Proving Temple's hypothesis for ¹Σg⁺, ³Σu⁺ and ¹Σu⁺ in Ne₂¹⁸⁺ at R = 1.25 bohr

Two electrons move in the continuum around fixed nuclei: Ne(1) and Ne(2) are a distance R apart, where R = 1.25. In atomic units Ĥ = h₁ + h₂ + 1/r₁₂, with h = −∇²/2 − 10/r_Ne(1) − 10/r_Ne(2). Energies omit the nuclear repulsion, 100/1.25 = 80. The point group is D∞h, of whose rotations about the z axis only multiples of 45° are used to sort the states. In each of the sectors ¹Σg⁺ (totally symmetric), ³Σu⁺ (transforming like z) and ¹Σu⁺, the levels are E₀ ≤ E₁ ≤ …, with each multiplet counted once. How much repulsion must a bound on E₁ keep for Temple's inequality to bound E₀?

Bounds are rounded outwards (lower ones and ρ down, upper ones up). Gaps and widths come from the printed numbers, and the gaps are rounded up.

For a normalized ψ of K symmetrized correlated Gaussians, λ = ⟨Ĥ⟩ is an upper bound and r = (Ĥ − λ)ψ is the residual. If λ < ρ ≤ E₁, then (Ĥ − E₀)(Ĥ − ρ) ≥ 0, which gives Temple's E₀ ≥ λ − ‖r‖²/(ρ − λ). Even with half its kinetic energy, h is certified to stay above −132. So with T the electrons' kinetic energy and any s > 0, Ĥ + c ≥ (T + s)/2 for c = 264 + s/2. Dividing the product by Ĥ + c discounts the residual's short wavelengths, and gives the weighted bound E₀ ≥ λ − μ(ρ + c)/(ρ − λ) for a certified μ ≥ 2⟨r|(T + s)⁻¹|r⟩. Both norms are rounded up far enough to cover the rounding of λ.

The states of h below −12.8 are counted by the eigenvalues above 1 of its Birman–Schwinger kernel. Expanding that in 1300 Sturmians, with a bound on the rest, shows that eigenvalue number 16 is at most 0.954, so there are only 15: 4×σg + 3×σu + 2×πu + πg + δg. Gaussian orbitals |i⟩ approximate those, and πu + 2×σg + πg + 2×σu more, marked °, allow for correlation. Bounds on their residuals prove h ≥ Σ eᵢ|i⟩⟨i| − 12.8(1 − P), where P projects on all 23. These are the main ones used below, with their radius about the centre of charge and their e:

orbital | √⟨r²⟩ | e
1σg | 0.646 | −58.015
1σu | 0.646 | −58.008
2σg | 0.503 | −24.312
2σu | 0.63 | −19.269
3σg | 1.0 | −19.054
4σg | 1.1 | −13.437
5σg° | 0.71 | −8.330
4σu° | 0.81 | −6.592
5σu° | 0.83 | −6.123
6σg° | 0.84 | −4.918

Without repulsion a configuration has its bare energy, the sum of its e. A state with an electron outside P is only known to lie above −58.015 − 12.8 = −70.815, a ceiling on every bound from these orbitals. Bazley's projection restores part of the repulsion: by Cauchy–Schwarz, 1/r₁₂ is at least the operator that is (Q r₁₂ Q)⁻¹ on a set Q of configurations and 0 elsewhere, so that replacement lowers every level. A bound is set either by an eigenvalue of the matrix inside Q or by something left outside. Q starts from the lowest two configurations. Each later step adds the lowest one outside if that holds the bound down, and otherwise the one that gains most at that step. The first few give a certificate: with their bare energies D on a diagonal and a rounded matrix M ≥ Q r₁₂ Q, completing squares in D + M⁻¹ − x leaves as many negative ones as there are eigenvalues below x. That is done with the exact M⁻¹ and shown rounded, without terms under 0.0005, and rounding M and x can leave it a little below the table's row for the same configurations. The conclusions use each table's last row, and not these short certificates. Each table also shows how far below λ the two bounds on E₀ fall with that ρ, rounded up.

¹Σg⁺ has 6·7/2 (σg⊗σg) + 5·6/2 (σu⊗σu) + 3·4/2 (πu⊗πu) + 2·3/2 (πg⊗πg) + 1·2/2 (δg⊗δg) = 46 configurations. With K = 64 (4.7 s), λ = −115.215475, ‖r‖² = 62.9, s = 50, c = 289 and μ = 8.38×10⁻⁶.

added to Q | its bare energy | ρ set by | ρ | ρ − λ | Temple gap | weighted gap
nothing |  | (1σu)² | −116.02 | −0.804525 | no bound | no bound
(1σg)² | −58.015 − 58.015 = −116.030 | Q's matrix | −114.68 | 0.535475 | 118 | 0.002729
(1σu)² | −58.008 − 58.008 = −116.016 | Q's matrix | −111.46 | 3.755475 | 16.8 | 0.000397
1σg 6σg° | −58.015 − 4.918 = −62.933 | Q's matrix | −111.42 | 3.795475 | 16.6 | 0.000393
1σu 5σu° | −58.008 − 6.123 = −64.131 | Q's matrix | −111.29 | 3.925475 | 16.1 | 0.000380
1σu 2σu | −58.008 − 19.269 = −77.277 | Q's matrix | −111.23 | 3.985475 | 15.8 | 0.000374
1σg 2σg | −58.015 − 24.312 = −82.327 | Q's matrix | −111.14 | 4.075475 | 15.5 | 0.000366
all 46 |  | Q's matrix | −110.65 | 4.565475 | 13.8 | 0.000328

In this order it takes one configuration to lift ρ above λ. For the first three, with x = −111.417:

rows of M | rows of M⁻¹, to four decimals | diagonal of D + M⁻¹ − x
0.740  −0.521  −0.039 | 2.7028  1.9073  0.1631 | −1.9102
−0.521  0.740  −0.020 | 1.9073  2.6982  0.1459 | −1.9008
−0.039  −0.020  0.880 | 0.1631  0.1459  1.1469 | 49.6309

The quadratic form is about 49.631(v₃ + 0.003v₁ + 0.003v₂)² − 1.911(v₁ − 0.998v₂)² + 0.0017v₂². Outside Q nothing is below 1σg 2σg at −82.327, so E₁ ≥ −111.417.

³Σu⁺ has 6·5 (σg⊗σu) + 3·2 (πu⊗πg) = 36 configurations. With K = 64 (4.8 s), λ = −115.2154638, ‖r‖² = 59.5, s = 100, c = 314 and μ = 5.97×10⁻⁶.

added to Q | its bare energy | ρ set by | ρ | ρ − λ | Temple gap | weighted gap
nothing |  | 1σu 2σg | −82.320 | 32.8954638 | 1.81 | 0.0000421
1σg 1σu | −58.015 − 58.008 = −116.023 | 1σu 2σg | −82.320 | 32.8954638 | 1.81 | 0.0000421
1σu 2σg | −58.008 − 24.312 = −82.320 | Q's matrix | −81.012 | 34.2034638 | 1.74 | 0.0000407
1σg 2σu | −58.015 − 19.269 = −77.284 | Q's matrix | −80.909 | 34.3064638 | 1.74 | 0.0000406
1σu 4σg | −58.008 − 13.437 = −71.445 | Q's matrix | −80.898 | 34.3174638 | 1.74 | 0.0000406
1σg 4σu° | −58.015 − 6.592 = −64.607 | Q's matrix | −80.892 | 34.3234638 | 1.74 | 0.0000406
1σu 5σg° | −58.008 − 8.330 = −66.338 | Q's matrix | −80.883 | 34.3324638 | 1.74 | 0.0000406
all 36 |  | Q's matrix | −80.840 | 34.3754638 | 1.74 | 0.0000405

Dropping the repulsion already gives ρ > λ. For the first three, with x = −80.913:

rows of M | rows of M⁻¹, to four decimals | diagonal of D + M⁻¹ − x
1.261  −0.051  0.058 | 0.7966  0.0383  −0.0450 | −34.3134
−0.051  0.768  −0.249 | 0.0383  1.4471  0.4394 | 0.0401
0.058  −0.249  0.815 | −0.0450  0.4394  1.3644 | 4.9934

The quadratic form is about −34.313(v₁ − 0.001v₂ + 0.001v₃)² + 4.993(v₃ + 0.088v₂)² + 0.0015v₂². Outside Q nothing is below 1σu 3σg at −77.062, so E₁ ≥ −80.913, against the table's −80.909.

¹Σu⁺ has 6·5 (σg⊗σu) + 3·2 (πu⊗πg) = 36 configurations. With K = 64 (4.6 s), λ = −109.929172, ‖r‖² = 64.3, s = 100, c = 314 and μ = 1.93×10⁻⁵.

added to Q | its bare energy | ρ set by | ρ | ρ − λ | Temple gap | weighted gap
nothing |  | 1σu 2σg | −82.32 | 27.609172 | 2.33 | 0.000162
1σg 1σu | −58.015 − 58.008 = −116.023 | 1σu 2σg | −82.32 | 27.609172 | 2.33 | 0.000162
1σu 2σg | −58.008 − 24.312 = −82.320 | Q's matrix | −80.99 | 28.939172 | 2.23 | 0.000156
1σg 2σu | −58.015 − 19.269 = −77.284 | Q's matrix | −80.87 | 29.059172 | 2.22 | 0.000155
1σu 4σg | −58.008 − 13.437 = −71.445 | Q's matrix | −80.85 | 29.079172 | 2.22 | 0.000155
1σg 4σu° | −58.015 − 6.592 = −64.607 | Q's matrix | −80.84 | 29.089172 | 2.22 | 0.000155
1σu 5σg° | −58.008 − 8.330 = −66.338 | Q's matrix | −80.82 | 29.109172 | 2.21 | 0.000155
all 36 |  | Q's matrix | −80.77 | 29.159172 | 2.21 | 0.000155

Dropping the repulsion already gives ρ > λ. For the first three, with x = −80.864:

rows of M | rows of M⁻¹, to four decimals | diagonal of D + M⁻¹ − x
0.220  −0.032  −0.033 | 4.6310  0.2935  0.2857 | −30.5280
−0.032  0.757  −0.259 | 0.2935  1.5039  0.4984 | 0.0479
−0.033  −0.259  0.801 | 0.2857  0.4984  1.4214 | 5.0014

The quadratic form is about −30.528(v₁ − 0.010v₂ − 0.009v₃)² + 5.004(v₃ + 0.100v₂)² + 0.0006v₂². Outside Q nothing is below 1σu 3σg at −77.062, so E₁ ≥ −80.864.

Below, E₀ is enclosed by λ and the smallest gap. Separate Ritz calculations bound E₁ from above. The width of E₀'s enclosure is given relative to the ionization energy (the ion's ground energy, from a separate trial function, less this level's upper bound: −58.013 + 115.215 = 57.202 for ¹Σg⁺, −58.013 + 115.215 = 57.202 for ³Σu⁺, −58.013 + 109.929 = 51.916 for ¹Σu⁺).

sector | leading configurations of E₀ → E₁ (uncertified) | E₀ | width | E₁ | E₁ − E₀
¹Σg⁺ | (1σg)² (50%) → (1σu)² (50%) | [−115.215803, −115.215475] | 0.00057% | [−110.65, −109.929] | [4.565, 5.287]
³Σu⁺ | 1σg 1σu (over 99%) → 1σu 2σg (98%) | [−115.2155043, −115.2154638] | 0.000071% | [−80.84, −80.813] | [34.375, 34.403]
¹Σu⁺ | 1σg 1σu (over 99%) → 1σu 2σg (97%) | [−109.929327, −109.929172] | 0.00030% | [−80.77, −80.702] | [29.159, 29.228]

The second Ritz value of ψ's Gaussians, −109.541 in ¹Σg⁺, −79.468 in ³Σu⁺ and −78.490 in ¹Σu⁺, is above E₁ and would be a false ρ. The lowest triplet is ³Σu⁺, as the same methods give ³Σg⁺ ≥ −80.851, ³Πu ≥ −77.809, ³Πg ≥ −77.800 and at least −70.815 in every other sector.